Charge transfer with four strictly correlated electrons on 7 sites of a triangular lattice

A finite lattice model has four electrons, at most one per site. Along two unit vectors at 60°, the sites are A (1,0), B (2,0), C (3,0), D (0,1), E (1,1), F (0,2), G (1,2):

   A B C
  D E
   F G

The Coulomb pair energy 36/r is rounded to w = 36, 21, 18, 14 at squared distances r² = 1, 3, 4, 7. For 0 ≤ x ≤ 0.6 the mean occupations are ρ = A 0.6, B 0.8 − x, C 0.2 + x, D 0.4 + x, E 1 − x, F 0.4 + x, G 0.6 − x. A plan is a mixture of configurations (lists of occupied sites) with these means, and V(x) is the least mean repulsion of any plan.

The pair energies are
   B  C  D  E  F  G
A 36 18 36 36 21 18
B    36 21 36 18 21
C       14 21 14 18
D          36 36 21
E             36 36
F                36

Lower bounds. For a potential u on the sites, let c be the least of repulsion minus summed u over the 35 configurations. Averaging over a plan gives V(x) ≥ c + Σ u_i ρ_i(x), a line of slope u_C + u_D + u_F − u_B − u_E − u_G. Each u below is optimal at the stated x, and a configuration that attains c is in brackets.
1. At x = 0, u = (22, 37, 0, 10, 40, 7, 7) has c = 143 − 66 = 77 (ABCF) and Σuρ = 93.8 − 67x, so V ≥ 170.8 − 67x.
2. At x = 0.6, u = (26, 26, 0, 37, 44, 28, 14) has c = 139 − 91 = 48 (ACDF) and Σuρ = 114.8 − 19x, so V ≥ 162.8 − 19x.
3. Lines 1 and 2 cross at x ≈ 0.17, where u = (26, 37, 0, 26, 44, 23, 11) has c = 153 − 100 = 53 (ABDG) and Σuρ = 115.4 − 43x, so V ≥ 168.4 − 43x.
4. Lines 2 and 3 cross at x ≈ 0.23, where u = (26, 28, 0, 35, 44, 26, 14) has c = 153 − 103 = 50 (ABDG) and Σuρ = 114.8 − 25x, so V ≥ 164.8 − 25x.
5. Lines 2 and 4 cross at x ≈ 0.33, where u = (28, 28, 0, 37, 44, 28, 14) has c = 153 − 107 = 46 (ABDG) and Σuρ = 117.6 − 21x, so V ≥ 163.6 − 21x.

Upper bounds. At both ends, and wherever the highest line changes, a plan attains it:
x = 0: 0.4 BDEG + 0.2 ABEF + 0.2 ABEG + 0.2 ACEF costs 0.4·171 + 0.2·183 + 0.2·183 + 0.2·146 = 170.8.
Lines 1 and 3, x = 2.4/24 = 0.1: 0.4 BDEG + 0.3 ACEF + 0.2 ABEF + 0.1 ABDG costs 0.4·171 + 0.3·146 + 0.2·183 + 0.1·153 = 164.1.
Lines 3 and 4, x = 3.6/18 = 0.2: 0.4 ACEF + 0.2 ABDG + 0.2 BDEF + 0.2 BDEG costs 0.4·146 + 0.2·153 + 0.2·183 + 0.2·171 = 159.8.
Lines 4 and 5, x = 1.2/4 = 0.3: 0.4 BDEF + 0.3 ACEF + 0.2 ACDG + 0.1 ABDG costs 0.4·183 + 0.3·146 + 0.2·125 + 0.1·153 = 157.3.
Lines 5 and 2, x = 0.8/2 = 0.4: 0.4 BDEF + 0.2 ACDF + 0.2 ACDG + 0.2 ACEF costs 0.4·183 + 0.2·139 + 0.2·125 + 0.2·146 = 155.2.
x = 0.6: 0.6 ACDF + 0.2 BDEF + 0.2 CDEF costs 0.6·139 + 0.2·183 + 0.2·157 = 151.4.
Mixing neighbouring plans attains it in between, so V is exact throughout. Its greatest sag below its end-to-end chord is 4.53, and relative to that the largest gap was 35% with 2 lines, 13% with 3 and 2.9% with 4.

At a kink two potentials are optimal, so their difference stops a combination of counts n from fluctuating:
x | slope | in every optimal plan
0.1 | −67 → −43 | 3n(DF) − n(BC) = 2
0.2 | −43 → −25 | 3n(D) + n(FG) − 3n(B) = 1
0.3 | −25 → −21 | n(ADF) = 2
0.4 | −21 → −19 | n(AB) = 1
For any bias b between −67 and −43, V(x) − bx is least at x = 0.1.